Hydrogen in a spherical cavity: Temple and Lehmann bounds

In atomic units, H = −½∇² − 1/r acts in the 3D continuum region r < 1.5, with ψ = 0 at r = 1.5. Enclose E, the lowest level with ℓ = 0. Levels are counted within that sector.

Bounds, including intermediate ones, are rounded outwards (lower ones down, upper ones up). Gaps and percentages come from the printed numbers.

If E < ρ ≤ E₂, the second level, then (H − E)(H − ρ) ≥ 0. That gives Temple's E ≥ ⟨H⟩ − variance/(ρ − ⟨H⟩) whenever ⟨H⟩ < ρ. Removing the wall at r = 1.5 lowers every level, to the Coulomb level n = 2, so E₂ ≥ −1²/(2·2²) = −0.1250. A share 0.24 of the kinetic energy holds −1/r above its level n = 1, −0.5/0.24. The other 0.76 sees the empty cavity, whose second level exceeds 8.772, so E₂ ≥ 0.76·8.772 − 0.5/0.24 ≥ 4.583. The tangent 1/r ≤ (3/32)/r² + 8/3 turns the empty cavity's Bessel order 1/2 into 1/4. That function's second positive zero exceeds 5.906, so E₂ ≥ 5.906²/4.5 − 8/3 ≥ 5.084. Rounding down, take ρ = 5.

Put r = 1.5x and write the radial function as f(x). On 0 < x < 1,
  Hf = [−2x f″ − 4f′ − 6f]/(9x).
The measure is x² dx, and f needs f(1) = 0. The first three basis functions are
  f₁ = 1 − x,  Hf₁ = −(2/9)/x + 2/3
  f₂ = x − x²,  Hf₂ = −(4/9)/x + 2/3 + (2/3)x
  f₃ = x² − x³,  Hf₃ = −4/3 + 2x + (2/3)x²
i, j | ⟨fᵢ, fⱼ⟩ | ⟨fᵢ, Hfⱼ⟩ | ⟨Hfᵢ, Hfⱼ⟩
1, 1 | 1/30 | 1/54 | 4/81
1, 2 | 1/60 | 2/135 | 7/81
2, 2 | 1/105 | 1/54 | 22/135
1, 3 | 1/105 | 1/90 | 4/45
2, 3 | 1/168 | 1/63 | 23/135
3, 3 | 1/252 | 19/1260 | 40/189

Alone, f₁ has ⟨H⟩ = 5/9 ≈ 0.5556 and variance 1.1728. Subtracting 1.1728/4.4444 ≈ 0.2639 gives E ≥ 0.291.
The 2×2 secular equation 9ε² − 68ε + 28 = 0 has roots 0.43705 and 7.1186 (rounded up), so E ≤ 0.43705. Lehmann's vector, which maximizes the Temple bound, is near
  f = 39f₁ − 20f₂ = 39 − 59x + 20x²,
  Hf = (2/9)/x + 38/3 − (40/3)x,
with ⟨H⟩ = 23555/53883 ≈ 0.43715086 and variance 0.00116756. Subtracting 0.00116756/4.56285 ≈ 0.00025588 gives E ≥ 0.436894.
The 3×3 secular equation 27ε³ − 735ε² + 4032ε − 1624 = 0 has roots 0.43704, 6.9324 and 19.853 (rounded up), so E ≤ 0.43704. Lehmann's vector is near
  f = 108f₁ − 56f₂ + f₃ = 108 − 164x + 57x² − x³,
  Hf = (8/9)/x + 100/3 − (106/3)x + (2/3)x²,
with ⟨H⟩ = 361033/825783 ≈ 0.4372008 and variance 0.001332. Subtracting 0.001332/4.563 ≈ 0.0002919 gives E ≥ 0.436908.

More polynomials close the gap, which is given relative to Δ = E₂ − E ≈ 6.21:
functions | Ritz upper | Temple with Ritz's vector | Lehmann lower | gap/Δ | seconds
1 | 0.56 | 0.29 | 0.29 | 0.043 | 0.001
2 | 0.43705 | 0.43666 | 0.43690 | 2.4e-5 | 0.002
3 | 0.43704 | 0.43673 | 0.43691 | 2.1e-5 | 0.003
4 | 0.43701810 | 0.43701730 | 0.43701769 | 6.6e-8 | 0.004

The lower bound that each floor gives, with three functions (the last is min Hψ/ψ for a polynomial with one node):
floor | ρ | Lehmann
free atom | −0.125 | no bound
shared kinetic energy | 4.583 | 0.436889
inverse-square tangent | 5.084 | 0.436921
local energy | 6.64 | 0.437014
At ρ = 5, raising the lower bound from 0.43691 to 0.43701769 closes 83% of the 3-function gap.

The sector's lowest level of H + gr² is concave in g, with slope ⟨r²⟩. Local-energy bounds put it above 0.48998 at g = 0.1, above 0.38355 at g = −0.1 and below 0.43702 at g = 0. The two chords give 0.5296 ≤ ⟨r²⟩ ≤ 0.5347.